Density-matrix conditions for 2-pyrone in the Pariser–Parr–Pople model

The molecule is C₅H₄O₂, with the SMILES O=C1C=CC=CO1. Its seven heavy atoms, numbered in that order, have one π orbital each, and the seven bonds are 1–2–…–7 and 2–7. The Hamiltonian is H = −t Σ hᵢⱼ + Σ εᵢnᵢ + U Σ nᵢ↑nᵢ↓ + Σ Vᵢⱼ(nᵢ − zᵢ)(nⱼ − zⱼ), where hᵢⱼ = Σσ (c†ᵢσ cⱼσ + h.c.) hops along a bond. Here t = 2.4 eV and U = 11.26 eV. The site energy εᵢ is −4 eV on oxygen 1, −12 eV on oxygen 7, and 0 elsewhere. The core charge zᵢ is 2 on atom 7, and 1 elsewhere. The geometry is idealized as flat, with bonds of 1.4 Å, regular rings and radial bonds from the rings. The last sum has each pair of atoms once. At r Å apart, Vᵢⱼ is Ohno's form U/√(1 + (Ur/14.4)²) rounded to 0.01 eV, which at the shortest distances gives 7.59 eV at 1.40 Å, 5.25 eV at 2.425 Å and 4.68 eV at 2.80 Å.

We bound E₀, the lowest energy of this finite lattice model with eight π electrons and any spin, by minimizing ⟨H⟩ under conditions that every two-electron density matrix obeys. The dual solutions are verified in interval arithmetic.

Bounds are rounded outwards (lower ones down, upper ones up). Gaps, gains and their percentages come from the printed numbers.

The Hückel levels are −12.949, −5.258, −3.816, −1.927, 0.921, 2.648 and 4.380 eV, so eight free electrons close a shell below a gap of 2.848 eV. The best determinant found gives E₀ ≤ −31.0632 eV and a Lanczos vector of spin 0 over 1225 determinants gives E₀ ≤ −31.8078 eV, a correlation energy of 0.7446 eV.

Averaged over spin rotations, the one- and two-electron density matrices have 665 distinct entries, which fix ⟨H⟩ and are tied by ⟨Σnᵢ⟩ = 8 and ⟨c†c(Σnᵢ − 8)⟩ = 0. Condition D asks for ⟨A†A⟩ ≥ 0 for every combination A of products cc, which gives blocks of 28 singlet and 21 triplet pairs. Alone, it lets all 28 electron pairs take the ground state of two electrons with the one-body terms divided by 7, after the products of charges are expanded. That energy is at least −8.4465 eV for a singlet and −8.4148 eV for a triplet, so E₀ ≥ 155.4 + 28×(−8.4465) = −81.1020 eV. This puts 4.48 electrons in one orbital.

Q does the same for c†c†, and G for c†c less a constant, with 49 charge and 49 spin operators. T1 and T2 ask for ⟨A†A + AA†⟩ ≥ 0 with A made of ccc or of c†cc, in which three-electron terms cancel; T2 has 343 spin-½ and 147 spin-3/2 operators.

conditions | largest block | seconds | E₀ ≥ | gap/correlation energy
DQ | 28 | 0.7 | −37.511 | 766%
DG | 49 | 1.4 | −32.051 | 33%
DQG | 49 | 1.5 | −31.9196 | 15%
DQG + T1 | 112 | 3.7 | −31.8460 | 5.1%
DQG + T2 terms within a bond | 49 | 1.6 | −31.9196 | 15%
DQG + T2 terms on any two atoms | 133 | 2.8 | −31.8981 | 12%
DQG + T1 + T2 | 343 | 38 | −31.8200 | 1.6%

The optima found violate the missing conditions by these lowest eigenvalues, for A with a unit vector of coefficients over distinct products of spin orbitals.

optimum | Q (singlet, triplet) | G (charge, spin) | T1 (spin ½, 3/2) | T2 (spin ½, 3/2)
D | −2.7, −2.7 | −11, −13 | −2.9, −2.9 | −13, −13
DQ | imposed | −2.0, −0.33 | −0.50, −0.50 | −2.0, −0.33
DG | −0.035, −0.0091 | imposed | −0.031, −0.0092 | −0.041, −0.018
DQG | imposed | imposed | −0.0069, −0.0039 | −0.011, −0.0073
DQG + T1 | imposed | imposed | imposed | −0.0028, −0.0013

A most violated T2 operator at the DQG optimum has 3%, 48% and 49% of its weight on one, two and three atoms. Of the 0.0996 eV that T1 and T2 gain together, T1 alone brings 74% and T2 within bonds 0%. Taking one block out of DQG lowers its unrounded bound (in eV) by 4.054 for G's charge block, 0.168 for G's spin block, 0.087 for Q's singlets, 0.028 for D's singlets and 0.018 for Q's triplets, and by under 0.001 for D's triplets. Some of the uncertified optimal moments compare with the trial state's as follows.

moment | DQ | DQG | all five | trial state
⟨n₁⟩ | 1.204 | 1.594 | 1.599 | 1.600
⟨n₂⟩ | 1.169 | 0.772 | 0.762 | 0.760
⟨n₃⟩ | 1.005 | 1.005 | 1.001 | 1.001
⟨n₄⟩ | 1.000 | 0.946 | 0.946 | 0.946
⟨n₅⟩ | 1.001 | 1.034 | 1.036 | 1.036
⟨n₁↑n₁↓⟩ | 0.204 | 0.609 | 0.615 | 0.617
⟨n₂↑n₂↓⟩ | 0.169 | 0.123 | 0.125 | 0.124
⟨n₃↑n₃↓⟩ | 0.005 | 0.185 | 0.191 | 0.192
⟨n₄↑n₄↓⟩ | 0.0004 | 0.162 | 0.171 | 0.172
⟨n₅↑n₅↓⟩ | 0.001 | 0.207 | 0.215 | 0.216
⟨h₁₂⟩ | 0.372 | 1.334 | 1.342 | 1.344
⟨h₂₃⟩ | 0.057 | 0.879 | 0.867 | 0.865
⟨h₂₇⟩ | 0.625 | 0.917 | 0.924 | 0.924
⟨h₃₄⟩ | 0.003 | 1.501 | 1.523 | 1.527
⟨h₄₅⟩ | 0.001 | 1.001 | 0.994 | 0.993
⟨S₁·S₂⟩ | 0.0002 | −0.201 | −0.199 | −0.199
⟨S₂·S₃⟩ | 0.003 | −0.105 | −0.090 | −0.088
⟨S₂·S₇⟩ | 0.001 | −0.095 | −0.090 | −0.089
⟨S₃·S₄⟩ | 0.001 | −0.325 | −0.320 | −0.320
natural occupation 3 | 1.000 | 1.958 | 1.963 | 1.964
natural occupation 4 | 1.000 | 1.915 | 1.922 | 1.924
natural occupation 5 | 1.000 | 0.087 | 0.078 | 0.075
natural occupation 6 | 1.000 | 0.045 | 0.042 | 0.040

As the electron number N varies, the first three rungs give these lower bounds.

N | best determinant | trial spin | E₀ ≤ | DQ | DG | DQG | last gap/correlation energy
6 | −26.202 | 0 | −27.178 | −32.529 | −27.386 | −27.335 | 16%
7 | −32.031 | 1/2 | −32.733 | −41.861 | −33.154 | −33.029 | 42%
8 | −31.0632 | 0 | −31.8078 | −37.511 | −32.051 | −31.9196 | 15%
9 | −22.011 | 1/2 | −22.504 | −25.352 | −23.000 | −22.694 | 39%
10 | −5.997 | 0 | −6.602 | −8.021 | −6.953 | −6.658 | 9.3%